Raising a lower bound one three-body moment at a time: 6 electrons in 5 orbitals of [H···H···SiH₃]⁻ with H1 1.17 Å from H2 and 1.58 Å from Si

The reacting complex [H···H···SiH₃]⁻, with H1 1.17 Å from H2 and 1.58 Å from Si, in a straight line. Bond lengths in Å: Si–H4 1.46. We keep 6 electrons in 5 localized RHF/def2-SVP orbitals, and freeze the other 14. Filled in the mean field: 1 = σ(Si–H4), 2 = σ(H1–Si), 3 = σ(H1–H2). Empty: 4 = σ*(Si–H4), 5 = σ*(H2–H1–Si).

Let a_p and b_p remove an up and a down electron from orbital p, and E_pq = a_p†a_q + b_p†b_q. Then H = Σ h_pq E_pq + ½ Σ (pq|rs) (E_pq E_rs − δ_qr E_ps) is defined by these rounded integrals, with h_pq = h_qp and (pq|rs) = (qp|rs) = (rs|pq). Any others are set to zero. That can drop small repulsion integrals, apart from their mean field, which we add to h. With that and the rounding, this H is only a model of the active space. Energies are in millihartree.
h11 = −1815, h22 = −1932, h33 = −1506, h44 = −1199, h55 = −1289, h12 = −94, h13 = 38, h14 = −5, h15 = −67, h23 = −172, h24 = −69, h25 = 124, h34 = 19, h35 = 115, h45 = −50
(11|11) = 583, (11|22) = 278, (11|33) = 167, (11|44) = 475, (11|55) = 249, (22|22) = 528, (22|33) = 300, (22|44) = 310, (22|55) = 465, (33|33) = 507, (33|44) = 181, (33|55) = 387, (44|44) = 442, (44|55) = 271, (55|55) = 508
(12|12) = 9, (13|13) = 2, (14|14) = 107, (15|15) = 9, (23|23) = 19, (24|24) = 22, (25|25) = 102, (34|34) = 2, (35|35) = 76, (45|45) = 13
(11|12) = 20, (11|13) = 2, (11|14) = −92, (11|15) = −5, (11|23) = −12, (11|24) = 32, (11|25) = 41, (11|34) = −9, (11|35) = −39, (11|45) = 24, (22|12) = 4, (22|13) = −12, (22|14) = 40, (22|15) = 26, (22|23) = 26, (22|24) = 7, (22|25) = −52, (22|34) = −4, (22|35) = −76, (22|45) = 10, (33|12) = −3, (33|13) = −9, (33|14) = 14, (33|15) = 15, (33|23) = 35, (33|25) = −80, (33|34) = 2, (33|35) = 73, (33|45) = 7, (44|12) = 12, (44|14) = −57, (44|15) = −3, (44|23) = −11, (44|24) = 17, (44|25) = 40, (44|34) = −5, (44|35) = −43, (44|45) = 13, (55|12) = −2, (55|13) = −11, (55|14) = 30, (55|15) = 24, (55|23) = 47, (55|24) = 4, (55|25) = −109, (55|35) = −49, (55|45) = 7
(12|13) = −2, (12|14) = 3, (12|15) = 6, (12|23) = −4, (12|24) = 11, (12|25) = 10, (12|34) = −2, (12|45) = 8, (13|14) = −4, (13|15) = −4, (13|23) = −2, (13|24) = −2, (13|25) = 4, (13|35) = 2, (13|45) = −3, (14|15) = 9, (14|23) = −2, (14|24) = −3, (14|25) = 7, (14|34) = 3, (14|35) = −7, (14|45) = −8, (15|23) = 4, (15|24) = 7, (15|25) = −8, (15|34) = −2, (15|35) = −4, (15|45) = 7, (23|25) = −40, (23|35) = −12, (24|25) = 4, (24|34) = −4, (24|45) = 14, (25|35) = 15, (34|35) = 2, (34|45) = −4

E₀ is the lowest energy of this finite-basis H for N↑ = 3 up and N↓ = 3 down electrons. Write u_p = a_p†a_p and d_p = b_p†b_p for the occupations. ⟨H⟩ is linear in the moments, the expectation values of normal-ordered products, which make up the reduced density matrices (RDMs). As H is real, we can take the state to be real, so that a product and its adjoint have the same moment. We also average every state over exchanging up and down, so that ⟨d1⟩ = ⟨u1⟩ and so on. Minimizing ⟨H⟩ over all values of the moments that meet a chosen set of necessary conditions is a semidefinite program, and gives a lower bound (the variational 2-RDM method, or bootstrap).

The N-representability conditions that we impose are:
- Sum rules: ⟨(N↑ − 3)X⟩ = ⟨(N↓ − 3)X⟩ = 0, where X is 1, a_p†a_q or b_p†b_q.
- Products of occupations have the moments of some probability distribution over determinants. Any other moment has the box bounds ±0.5.
- The square O†O has ⟨O†O⟩ ≥ 0 for every real combination O of the operators in a chosen basis, so that their moment matrix ⟨A†B⟩ is positive semidefinite. It has a block for each way of changing N↑ and N↓, up to exchanging them: a†a (with b†b and 1), a†b, aa, ba, a†a†, a†b†, a and a†. Complete blocks give the P (pair), Q (hole pair) and G (particle–hole) conditions.

This H is small enough to diagonalize, so we do that first. To make a trial state, we take the main kets of the exact lowest state, and optimize and round their amplitudes. This trial state, which we don't normalize, gives an upper bound. In its kets, pq creates the singlet pair a_p†b_q† + a_q†b_p†, and pp creates a_p†b_p†.
ψ = 500|11 22 33⟩ − 43|22 33 44⟩ − 36|11 33 55⟩ − 30|11 22 55⟩ − 7|11 33 44⟩ − 5|11 22 35⟩ − 4|12 33 44⟩ − 4|12 33 55⟩ − 3|11 23 44⟩ + 3|12 33 45⟩ − 3|22 33 45⟩ + 3|22 44 55⟩ + 3|33 44 55⟩ + 2|11 23 55⟩ + 2|13 22 44⟩ − 2|13 22 45⟩ + 2|14 22 33⟩ − 2|22 33 55⟩ − |13 22 55⟩ + |14 22 35⟩ + |15 22 33⟩
Its energy is U ≈ −5990.377, and its correlation energy, counted from its first ket, is 22. The orbitals hold 1.98, 1.99, 1.99, 0.02 and 0.02 electrons. By the gap we mean U minus the lower bound, and by a gain or loss a rise or fall of the lower bound.

Let T be a product that moves one or two electrons, and let Π project on a pattern of occupations of some spin orbitals that T leaves alone, its spectators. The Cauchy–Schwarz inequality gives |⟨ΠT⟩| ≤ √(⟨ΠT†T⟩⟨ΠTT†⟩), which is the condition from a 2×2 moment matrix. For T = a1†a2, say, T†T = u2(1 − u1) and TT† = u1(1 − u2). So the right side has the probabilities of the determinants that ΠT acts on and leads to, and our distribution gives both. With one spectator for a T that moves two electrons, or two for a T that moves one, the left sides for all the patterns share a single new three-body moment z: the average of T times the spectators' occupations. Each confines z to an interval, and if the intervals don't meet, the minimizer is ruled out.

We start with these operators in the basis:
Complete blocks: a†a, a†b
The bound is then −6000.58.

At each step we add one three-body moment with its inequalities. A candidate's conflict is the highest lower end of its intervals minus the lowest upper end, which is never positive in a true state. We work it out for every new moment whose patterns can all occur. Where it is positive, we shortlist the moments with the largest conflicts, the best by a cheap score that uses ψ, and a few at random. We try each candidate by solving again, and keep the best. Those that we show or work through are picked afterwards: the winner, and a random sample of the others. Choices are made before rounding, and ties or very near ties are broken arbitrarily. Gains, losses and computed bounds follow from the rounded gaps, so a very small gain or loss shows as zero. Moments, matrix entries, weights and other diagnostics are each rounded from unrounded values, so they can disagree in the last digits, or show as zero when small. Numbers are computed in floating point unless they are called proved. Proved bounds are rounded outwards, and the windows between them come from the printed numbers, as do percentages. By the minimizer we mean the optimal moments, taken near their analytic centre if they aren't unique.

Step 1. The gap is 10.20. We try 15 candidates, and show 11.
The off-diagonal moments that lower the minimizer's energy most, relative to ψ, are ⟨a2†b2†b5a5⟩ = −0.106 (−0.071 in ψ; coefficient 204 in ⟨H⟩, counting every term with this moment), ⟨a3†b3†b5a5⟩ = −0.093 (−0.059 in ψ; coefficient 152 in ⟨H⟩), ⟨a2†b2†b4a4⟩ = −0.10 (−0.01 in ψ; coefficient 44 in ⟨H⟩) and ⟨a1†b1†b4a4⟩ = −0.097 (−0.085 in ψ; coefficient 214 in ⟨H⟩).
The minimizer's likeliest determinants, leaving out mirror images, have these probabilities (and in ψ): u1u2u3d1d2d3 0.98 (0.98), u1u4u5d3d4d5 0.0041 (0.0000), u2u4u5d3d4d5 0.0016 (0.0000), u2u3u4d2d3d4 0.0013 (0.0073), u1u4u5d2d4d5 0.0012 (0.0000), u1u2u5d1d3d5 0.0005 (0.0000), u1u2u3d1d2d5 0.0003 (0.0001).
(a) Take T = a2†b2†b4a4 and z = ⟨u5T⟩. The minimizer has ⟨T⟩ = −0.102 (−0.01 in ψ; coefficient 44 in ⟨H⟩).
For u5 = 1, |z| ≤ √(0.0082 × 0.00062) = 0.002.
For u5 = 0, |⟨T⟩ − z| ≤ √(0 × 0.98) = 0.000, so −0.102 ≤ z ≤ −0.102.
The conflict is 0.100, and adding z gains 2.53.
(b) Take T = a2†b2†b5a5 and z = ⟨u4T⟩. The minimizer has ⟨T⟩ = −0.106 (−0.071 in ψ; coefficient 204 in ⟨H⟩).
For u4 = 1, |z| ≤ √(0.0082 × 0.0013) = 0.003.
For u4 = 0, |⟨T⟩ − z| ≤ √(0 × 0.98) = 0.000, so −0.106 ≤ z ≤ −0.106.
The conflict is 0.103, and adding z gains 5.59.
Other candidates:
T | spectators | conflict | gain
a2†a5 | d2, d5 | 0.0038 | 0.00
a1†b1†b4a4 | u3 | 0.042 | 2.32
a1†b1†b4a4 | u5 | 0.060 | 2.69
a1†b1†b5a5 | u4 | 0.090 | 1.09
a2†b2†b5a5 | u1 | 0.040 | 2.85
a3†b3†b4a4 | u5 | 0.086 | 0.21
a3†b3†b5a5 | u1 | 0.054 | 2.95
a3†b3†b5a5 | u2 | 0.055 | 3.51
a3†b3†b5a5 | u4 | 0.074 | 3.57
We keep T = a2†b2†b5a5 with spectator u4.

Step 2. The gap is 4.61. We try 15 candidates, and show 10.
(a) Take T = a1†a5 and z = ⟨u2d4T⟩. The minimizer has ⟨T⟩ = 0.0142 (0.002 in ψ; coefficient −268 in ⟨H⟩), ⟨u2T⟩ = 0.0140 (0.002 in ψ; coefficient 64 in ⟨H⟩) and ⟨d4T⟩ = −0.0003 (−0.00002 in ψ; coefficient −12 in ⟨H⟩).
For u2 = 1 and d4 = 1, |z| ≤ √(0.0038 × 0.00021) = 0.0009.
For u2 = 1 and d4 = 0, |⟨u2T⟩ − z| ≤ √(0 × 0.98) = 0.0000, so 0.0140 ≤ z ≤ 0.0140.
For u2 = 0 and d4 = 1, |⟨d4T⟩ − z| ≤ √(0.00066 × 0.00089) = 0.0008, so −0.0011 ≤ z ≤ 0.0005.
For u2 = 0 and d4 = 0, |⟨T⟩ − ⟨u2T⟩ − ⟨d4T⟩ + z| ≤ √(0 × 0) = 0.0000, so −0.0005 ≤ z ≤ −0.0005.
The conflict is 0.0145, and adding z gains 0.04.
(b) Take T = a1†b1†b5a5 and z = ⟨u4T⟩. The minimizer has ⟨T⟩ = −0.050 (0.00 in ψ; coefficient 18 in ⟨H⟩).
For u4 = 1, |z| ≤ √(0.0036 × 0) = 0.000.
For u4 = 0, |⟨T⟩ − z| ≤ √(0 × 0.98) = 0.000, so −0.050 ≤ z ≤ −0.050.
The conflict is 0.050, and adding z gains 0.28.
Other candidates:
T | spectators | conflict | gain
a1†a5 | u3, d3 | 0.015 | 0.07
a1†a5 | d1, d4 | 0.016 | 0.07
a1†b2†b3a3 | d4 | 0.00053 | 0.00
a2†b2†b4a4 | u3 | 0.054 | 0.77
a2†b2†b4a4 | u5 | 0.054 | 0.98
a3†b3†b5a5 | u1 | 0.050 | 1.14
a3†b3†b5a5 | u4 | 0.064 | 1.23
a1†b4†b3a3 | u2 | 0.00063 | 0.00
We keep T = a3†b3†b5a5 with spectator u4.

Step 3. The gap is 3.38. We try 19 candidates, and show 9.
Off the diagonal, the energy is lowered most by ⟨a3†a5⟩ = −0.015 (−0.009 in ψ; coefficient 460 in ⟨H⟩), ⟨a1†a5⟩ = 0.011 (0.002 in ψ; coefficient −268 in ⟨H⟩), ⟨d3a3†a5⟩ = −0.017 (−0.010 in ψ; coefficient 292 in ⟨H⟩) and ⟨a2†b2†b4a4⟩ = −0.05 (−0.01 in ψ; coefficient 44 in ⟨H⟩).
(a) Take T = a2†b2†b4a4 and z = ⟨u3T⟩. The minimizer has ⟨T⟩ = −0.049 (−0.01 in ψ; coefficient 44 in ⟨H⟩).
For u3 = 1, |z| ≤ √(0.00063 × 0.98) = 0.025.
For u3 = 0, |⟨T⟩ − z| ≤ √(0.00063 × 0.0044) = 0.002, so −0.051 ≤ z ≤ −0.047.
The conflict is 0.022, and adding z gains 0.34.
(b) Take T = a1†b4†b3a3 and z = ⟨u2T⟩. The minimizer has ⟨T⟩ = 0.00048 (0.0000 in ψ; coefficient 0 in ⟨H⟩).
For u2 = 1, |z| ≤ √(0.000044 × 0.000000000008) = 0.00000.
For u2 = 0, |⟨T⟩ − z| ≤ √(0 × 0.000053) = 0.00000, so 0.00048 ≤ z ≤ 0.00048.
The conflict is 0.00048, and adding z gains 0.00.
Other candidates:
T | spectators | conflict | gain
a1†a5 | u3, d3 | 0.011 | 0.01
a3†a5 | u4, d3 | 0.017 | 0.23
a1†b1†b5a3 | d4 | 0.00038 | 0.00
a1†b1†b5a5 | u4 | 0.026 | 0.16
a1†b2†b5a5 | u4 | 0.024 | 0.23
a2†b2†b4a4 | u5 | 0.047 | 0.75
a3†b3†b4a4 | u2 | 0.026 | 0.07
We keep T = a2†b2†b4a4 with spectator u5.

Step 4. The gap is 2.633. We try 19 candidates, and show 10.
The minimizer's likeliest determinants, leaving out mirror images, have these probabilities (and in ψ): u1u2u3d1d2d3 0.98 (0.98), u2u3u4d2d3d4 0.0064 (0.0073), u1u3u5d1d3d5 0.0057 (0.0051), u1u2u5d1d2d5 0.0045 (0.0035), u1u3u4d1d3d4 0.0006 (0.0002), u2u4u5d3d4d5 0.0004 (0.0000), u1u2u4d2d3d4 0.0003 (0.0000).
Take T = a2†a4 and z = ⟨d2d4T⟩. The minimizer has ⟨T⟩ = 0.0036 (0.000 in ψ; coefficient −276 in ⟨H⟩), ⟨d2T⟩ = 0.0038 (0.000 in ψ; coefficient 28 in ⟨H⟩) and ⟨d4T⟩ = 0.0000 (0.000031 in ψ; coefficient 68 in ⟨H⟩).
For d2 = 1 and d4 = 1, |z| ≤ √(0.00085 × 0.000088) = 0.0003.
For d2 = 1 and d4 = 0, |⟨d2T⟩ − z| ≤ √(0 × 0.98) = 0.0000, so 0.0038 ≤ z ≤ 0.0038.
For d2 = 0 and d4 = 1, |⟨d4T⟩ − z| ≤ √(0.0014 × 0) = 0.0000, so 0.0000 ≤ z ≤ 0.0000.
For d2 = 0 and d4 = 0, |⟨T⟩ − ⟨d2T⟩ − ⟨d4T⟩ + z| ≤ √(0 × 0) = 0.0000, so 0.0002 ≤ z ≤ 0.0002.
The conflict is 0.0038, and adding z gains 0.002.
Other candidates:
T | spectators | conflict | gain
a1†a5 | d2, d4 | 0.0087 | 0.003
a3†a5 | u4, d5 | 0.017 | 0.077
a3†a5 | d3, d4 | 0.018 | 0.208
a1†a4†a5a3 | d2 | 0.00064 | 0.078
a1†b1†b5a5 | u4 | 0.023 | 0.148
a1†b2†b5a5 | u4 | 0.020 | 0.142
a1†b2†b5a5 | d4 | 0.020 | 0.113
a2†b3†b4a4 | u5 | 0.020 | 0.137
a3†b3†b4a4 | u5 | 0.020 | 0.050
We keep T = a3†a5 with spectators d3 and d4.

Step 5. The gap is 2.425. We try 19 candidates, and show 9.
Off the diagonal, the energy is lowered most by ⟨a2†a5⟩ = −0.005 (0.000 in ψ; coefficient 496 in ⟨H⟩), ⟨a1†a5⟩ = 0.008 (0.002 in ψ; coefficient −268 in ⟨H⟩), ⟨a2†a3⟩ = 0.0014 (−0.0004 in ψ; coefficient −688 in ⟨H⟩) and ⟨a2†b2†b5a5⟩ = −0.077 (−0.071 in ψ; coefficient 204 in ⟨H⟩).
(a) Take T = a1†a5 and z = ⟨d1d4T⟩. The minimizer has ⟨T⟩ = 0.0084 (0.002 in ψ; coefficient −268 in ⟨H⟩), ⟨d1T⟩ = 0.0087 (0.002 in ψ; coefficient −20 in ⟨H⟩) and ⟨d4T⟩ = −0.0001 (−0.00002 in ψ; coefficient −12 in ⟨H⟩).
For d1 = 1 and d4 = 1, |z| ≤ √(0.00063 × 0.00043) = 0.0005.
For d1 = 1 and d4 = 0, |⟨d1T⟩ − z| ≤ √(0 × 0.98) = 0.0000, so 0.0087 ≤ z ≤ 0.0087.
For d1 = 0 and d4 = 1, |⟨d4T⟩ − z| ≤ √(0.00060 × 0.00077) = 0.0007, so −0.0008 ≤ z ≤ 0.0006.
For d1 = 0 and d4 = 0, |⟨T⟩ − ⟨d1T⟩ − ⟨d4T⟩ + z| ≤ √(0 × 0) = 0.0000, so 0.0002 ≤ z ≤ 0.0002.
The conflict is 0.0085, and adding z gains 0.009.
(b) Take T = a1†b1†b5a5 and z = ⟨u4T⟩. The minimizer has ⟨T⟩ = −0.0198 (−0.004 in ψ; coefficient 18 in ⟨H⟩).
For u4 = 1, |z| ≤ √(0.00060 × 0.00043) = 0.0005.
For u4 = 0, |⟨T⟩ − z| ≤ √(0 × 0.98) = 0.0000, so −0.0198 ≤ z ≤ −0.0198.
The conflict is 0.0193, and adding z gains 0.119.
Other candidates:
T | spectators | conflict | gain
a1†a2 | u3, d1 | 0.00020 | 0.002
a1†a5 | u4, d3 | 0.0086 | 0.014
a1†a5 | d2, d3 | 0.0085 | 0.008
a1†a5 | d2, d4 | 0.0085 | 0.009
a1†a5 | d3, d4 | 0.0088 | 0.015
a1†a5 | d4, d5 | 0.0085 | 0.016
a2†b3†b4a4 | d5 | 0.028 | 0.170
We keep T = a2†b3†b4a4 with spectator d5.

Step 6. The gap is 2.255. We try 20 candidates, and show 8.
(a) Take T = a1†a5 and z = ⟨u2d2T⟩. The minimizer has ⟨T⟩ = 0.0083 (0.002 in ψ; coefficient −268 in ⟨H⟩), ⟨u2T⟩ = 0.0079 (0.002 in ψ; coefficient 64 in ⟨H⟩) and ⟨d2T⟩ = 0.0081 (0.002 in ψ; coefficient 104 in ⟨H⟩).
For u2 = 1 and d2 = 1, |z| ≤ √(0 × 0.98) = 0.0000.
For u2 = 1 and d2 = 0, |⟨u2T⟩ − z| ≤ √(0.00042 × 0.00022) = 0.0003, so 0.0076 ≤ z ≤ 0.0082.
For u2 = 0 and d2 = 1, |⟨d2T⟩ − z| ≤ √(0.00029 × 0.00011) = 0.0002, so 0.0079 ≤ z ≤ 0.0083.
For u2 = 0 and d2 = 0, |⟨T⟩ − ⟨u2T⟩ − ⟨d2T⟩ + z| ≤ √(0.00041 × 0.00061) = 0.0005, so 0.0072 ≤ z ≤ 0.0082.
The conflict is 0.0079, and adding z gains 0.001.
(b) Take T = a1†a5 and z = ⟨u4d4T⟩. The minimizer has ⟨T⟩ = 0.0083 (0.002 in ψ; coefficient −268 in ⟨H⟩), ⟨u4T⟩ = 0.0000 (0.000000 in ψ; coefficient 20 in ⟨H⟩) and ⟨d4T⟩ = −0.0001 (−0.00002 in ψ; coefficient −12 in ⟨H⟩).
For u4 = 1 and d4 = 1, |z| ≤ √(0.0011 × 0.0011) = 0.0011.
For u4 = 1 and d4 = 0, |⟨u4T⟩ − z| ≤ √(0 × 0) = 0.0000, so 0.0000 ≤ z ≤ 0.0000.
For u4 = 0 and d4 = 1, |⟨d4T⟩ − z| ≤ √(0.000060 × 0) = 0.0000, so −0.0001 ≤ z ≤ −0.0001.
For u4 = 0 and d4 = 0, |⟨T⟩ − ⟨u4T⟩ − ⟨d4T⟩ + z| ≤ √(0 × 0.98) = 0.0000, so −0.0084 ≤ z ≤ −0.0084.
The conflict is 0.0084, and adding z gains 0.031.
Other candidates:
T | spectators | conflict | gain
a1†a5 | d3, d4 | 0.0084 | 0.012
a2†a4†a5a3 | d4 | 0.00050 | 0.003
a1†b1†b5a5 | u4 | 0.018 | 0.110
a1†b2†b5a4 | d4 | 0.010 | 0.021
a3†b3†b4a4 | u2 | 0.012 | 0.023
a3†b3†b4a4 | u5 | 0.025 | 0.065
We keep T = a1†b1†b5a5 with spectator u4.

Step 7. The gap is 2.145. We try 19 candidates, and show 7.
The minimizer's likeliest determinants, leaving out mirror images, have these probabilities (and in ψ): u1u2u3d1d2d3 0.98 (0.98), u2u3u4d2d3d4 0.0073 (0.0073), u1u3u5d1d3d5 0.0057 (0.0051), u1u2u5d1d2d5 0.0042 (0.0035), u1u3u4d1d3d4 0.0005 (0.0002), u1u4u5d3d4d5 0.0002 (0.0000).
Take T = a3†b3†b4a4 and z = ⟨u2T⟩. The minimizer has ⟨T⟩ = −0.0254 (0.000 in ψ; coefficient 4 in ⟨H⟩).
For u2 = 1, |z| ≤ √(0.000168 × 0.980) = 0.0128.
For u2 = 0, |⟨T⟩ − z| ≤ √(0.00017 × 0.0057) = 0.0010, so −0.0264 ≤ z ≤ −0.0244.
The conflict is 0.0116, and adding z gains 0.024.
Other candidates:
T | spectators | conflict | gain
a1†a3 | u5, d3 | 0.00080 | 0.017
a1†a5 | u4, d2 | 0.0081 | 0.007
a1†a5 | d4, d5 | 0.0087 | 0.017
a2†a5 | u4, d2 | 0.0049 | 0.006
a1†b2†b5a5 | d4 | 0.017 | 0.078
a3†b3†b4a4 | u1 | 0.013 | 0.027
We keep T = a1†b2†b5a5 with spectator d4.

Step 8. The gap is 2.067. We try 17 candidates, and show 8.
(a) Take T = a1†a5 and z = ⟨u4d5T⟩. The minimizer has ⟨T⟩ = 0.0078 (0.002 in ψ; coefficient −268 in ⟨H⟩), ⟨u4T⟩ = 0.0000 (0.000000 in ψ; coefficient 20 in ⟨H⟩) and ⟨d5T⟩ = −0.0002 (−0.00003 in ψ; coefficient 96 in ⟨H⟩).
For u4 = 1 and d5 = 1, |z| ≤ √(0.00048 × 0.00025) = 0.0003.
For u4 = 1 and d5 = 0, |⟨u4T⟩ − z| ≤ √(0.00025 × 0.00082) = 0.0005, so −0.0005 ≤ z ≤ 0.0005.
For u4 = 0 and d5 = 1, |⟨d5T⟩ − z| ≤ √(0.000075 × 0.00016) = 0.0001, so −0.0003 ≤ z ≤ −0.0001.
For u4 = 0 and d5 = 0, |⟨T⟩ − ⟨u4T⟩ − ⟨d5T⟩ + z| ≤ √(0 × 0.98) = 0.0000, so −0.0080 ≤ z ≤ −0.0080.
The conflict is 0.0077, and adding z gains 0.002.
(b) Take T = a3†b3†b4a4 and z = ⟨u5T⟩. The minimizer has ⟨T⟩ = −0.024 (0.000 in ψ; coefficient 4 in ⟨H⟩).
For u5 = 1, |z| ≤ √(0.00033 × 0.0056) = 0.001.
For u5 = 0, |⟨T⟩ − z| ≤ √(0 × 0.98) = 0.000, so −0.024 ≤ z ≤ −0.024.
The conflict is 0.023, and adding z gains 0.061.
Other candidates:
T | spectators | conflict | gain
a1†a5 | u4, d4 | 0.0059 | 0.004
a1†a5 | d4, d5 | 0.0077 | 0.020
a2†a5 | d4, d5 | 0.0047 | 0.006
a1†b1†b5a4 | u5 | 0.010 | 0.023
a3†b3†b4a4 | u1 | 0.012 | 0.025
a3†b3†b4a4 | u2 | 0.011 | 0.022
We keep T = a3†b3†b4a4 with spectator u5.

Step 9. The gap is 2.006. We try 16 candidates, and show 9.
Take T = a1†b3†b5a4 and z = ⟨d4T⟩. The minimizer has ⟨T⟩ = 0.0103 (0.006 in ψ; coefficient −28 in ⟨H⟩).
For d4 = 1, |z| ≤ √(0.00032 × 0) = 0.0000.
For d4 = 0, |⟨T⟩ − z| ≤ √(0 × 0.98) = 0.0000, so 0.0103 ≤ z ≤ 0.0103.
The conflict is 0.0103, and adding z gains 0.028.
Other candidates:
T | spectators | conflict | gain
a1†a5 | u2, d2 | 0.0060 | 0.002
a1†a5 | u2, d4 | 0.0065 | 0.007
a1†a5 | u4, d4 | 0.0065 | 0.006
a2†a5 | u4, d2 | 0.0050 | 0.006
a2†a5 | u4, d5 | 0.0050 | 0.009
a1†b1†b4a4 | u2 | 0.0015 | 0.016
a1†b1†b5a4 | u2 | 0.011 | 0.018
a1†b1†b5a4 | u5 | 0.010 | 0.025
We keep T = a1†b3†b5a4 with spectator d4.

With 9 three-body moments, the bound is −5992.355 and the gap is 1.978. We stop here to keep the program small. This is what each of the earlier moments is now worth:
T | spectators | gain when added | loss if removed now
a2†b2†b5a5 | u4 | 5.59 | 0.783
a3†b3†b5a5 | u4 | 1.23 | 0.595
a2†b2†b4a4 | u5 | 0.75 | 0.712
a3†a5 | d3, d4 | 0.208 | 0.091
a2†b3†b4a4 | d5 | 0.170 | 0.146
a1†b1†b5a5 | u4 | 0.110 | 0.145
a1†b2†b5a5 | d4 | 0.078 | 0.102
a3†b3†b4a4 | u5 | 0.061 | 0.061
For comparison, complete P, Q and G conditions with our distribution over determinants but none of these inequalities would leave a gap of 0.912. Adding the T1 and T2 conditions as well, ⟨O†O + OO†⟩ ≥ 0 for every cubic O, would leave 0.089.

The sum-of-squares certificate for the conditions that we chose, rounded to rational numbers and verified in exact arithmetic, proves E₀ ≥ −5992.355.

With the trial state, we have proved −5992.355 ≤ E₀ ≤ −5990.376, a window of 1.979, or 9.0% of ψ's correlation energy. Our earlier diagonalization gave E₀ ≈ −5990.465, so the lower bound is off by 1.890 and the upper by 0.089.